Two qubits with XX coupling, and one mode with longitudinal coupling

With Pauli matrices X, Y, Z and an untruncated oscillator a, in units of a's quantum,
H = 1.5(Z₁ + Z₂) + X₁X₂ + a†a + (0.5Z₁ + 0.25Z₂)(a + a†).
Bound the ground energy E from below, by sums of squares and by constraints on the ground state's moments.

Bounds are rounded outwards (lower ones down, upper ones up). Gaps and percentages come from the printed numbers.

H is real and commutes with Z₁Z₂. A Ritz state with up to 10 quanta gives E ≤ −3.68607560, which is S ≈ 0.524 below the uncoupled level at −3.162. Dropping the square A†A with A = 0.5Z₁ + 0.25Z₂ + a leaves −0.3125 + 1.5(Z₁ + Z₂) + X₁X₂ − 0.25Z₁Z₂, so E ≥ −3.7248, a gap of 0.074 S.

Any other squares A†A may be dropped too, if what remains acts on the qubits alone. Letting A combine a, a† and qubit operators of the same symmetry gives −3.68696, closing 98% of that gap. Further terms in A, the best pair first, with the runners-up in brackets:
Z₁a and Z₁a†: −3.686087, 99.97% closed (in their place, the pair with Z₂a would reach about −3.686087 and that with X₁X₂a −3.686739).

Pruned and rounded, such a certificate is H = R + Σ Qᵢⱼvᵢ†vⱼ, with Q positive semidefinite and given by its lower triangle:
v = (Z₁, Z₂, X₁X₂, iX₁Y₂, iY₁X₂, Y₁Y₂, a, a†),
Q = [0.459; −0.037, 0.272; −0.091, −0.093, 0.526; 0.073, 0.178, −0.377, 0.583; 0.195, 0.054, −0.373, 0.209, 0.574; 0.091, 0.093, −0.201, 0.377, 0.373, 0.526; 0.488, 0.239, 0.038, 0.04, 0.04, −0.038, 0.995; 0.012, 0.011, −0.038, 0.04, 0.04, 0.038, 0, 0.005].
Expanding reproduces H's terms with oscillators, here up to adjoints:
Z₁a: 0.488 + 0.012 = 0.5
Z₂a: 0.239 + 0.011 = 0.25
a†a: 0.995 + 0.005 = 1
X₁X₂a: 0.038 − 0.038 = 0
iX₁Y₂a: −0.04 + 0.04 = 0
iY₁X₂a: −0.04 + 0.04 = 0
Y₁Y₂a: −0.038 + 0.038 = 0
What remains is R = −2.945 + 0.254(X₁X₂ + Y₁Y₂) − 0.746Z₁Z₂, whose lowest eigenvalue gives E ≥ −3.691. This short version closes 87% of the first gap.

Allowing every A that is linear in the oscillator is the same as minimizing ⟨H⟩ over moments of degree 2 with all ⟨A†A⟩ ≥ 0, and gives −3.68607604. An eigenstate also has ⟨[H, O]⟩ = 0.
A ground state has ⟨O†[H, O]⟩ ≥ 0 as well, since O cannot lower its energy. One case limits the fourth moment:
O = a²: ⟨Z₁a†²a + 0.5Z₂a†²a + 2a†²a²⟩ ≤ 0.

In the table O runs over the products whose commutator fits the degree, and ⟨Oᵢ†[H, Oⱼ]⟩ is a positive matrix. A row keeps the bound from a subset of its constraints if that came out higher.
constraints | moments | lower bound | gap/S | time
degree 2: squares | 27 | −3.68607604 | 8.4e-7 | 9 ms
and [H, O] | 27 | −3.68607573 | 2.5e-7 | 10 ms
and O†[H, O] | 27 | −3.68607573 | 2.5e-7 | 30 ms
degree 4: squares alone | 65 | −3.68607604 | 8.4e-7 | 20 ms
and O†[H, O] for O = a² | 65 | −3.68607564 | 7.6e-8 | 30 ms
and [H, O] | 65 | −3.68607562* | 3.8e-8 | 30 ms
and O†[H, O] | 65 | −3.68607562* | 3.8e-8 | 50 ms
*Proved, but the solver was too inaccurate to tell whether these constraints give more.
Squares of degree 4 alone gain nothing, as their quartic terms cannot cancel. The solver's residuals are bounded with the ground state's ‖aᵏψ‖ ≤ 0.75ᵏ, which follows from taking those powers for O. Maximizing ⟨H⟩ under the last row's constraints gives E ≤ −3.6860756 with no trial state.

With ⟨H⟩ held below the Ritz bound, the sixth row encloses these moments of the equal mixture of ground states:
moment | first row's optimum (uncertified) | proved
⟨Z₁⟩ | −0.969 | [−0.9689, −0.9688]
⟨Z₂⟩ | −0.969 | [−0.9689, −0.9688]
⟨X₁X₂⟩ | −0.244 | [−0.2442, −0.2441]
⟨Z₁a⟩ | −0.709 | [−0.7093, −0.7092]
⟨Z₂a⟩ | −0.709 | [−0.7093, −0.7092]
⟨a²⟩ | 0.532 | [0.5319, 0.5320]
⟨a†a⟩ | 0.528 | [0.5284, 0.5285]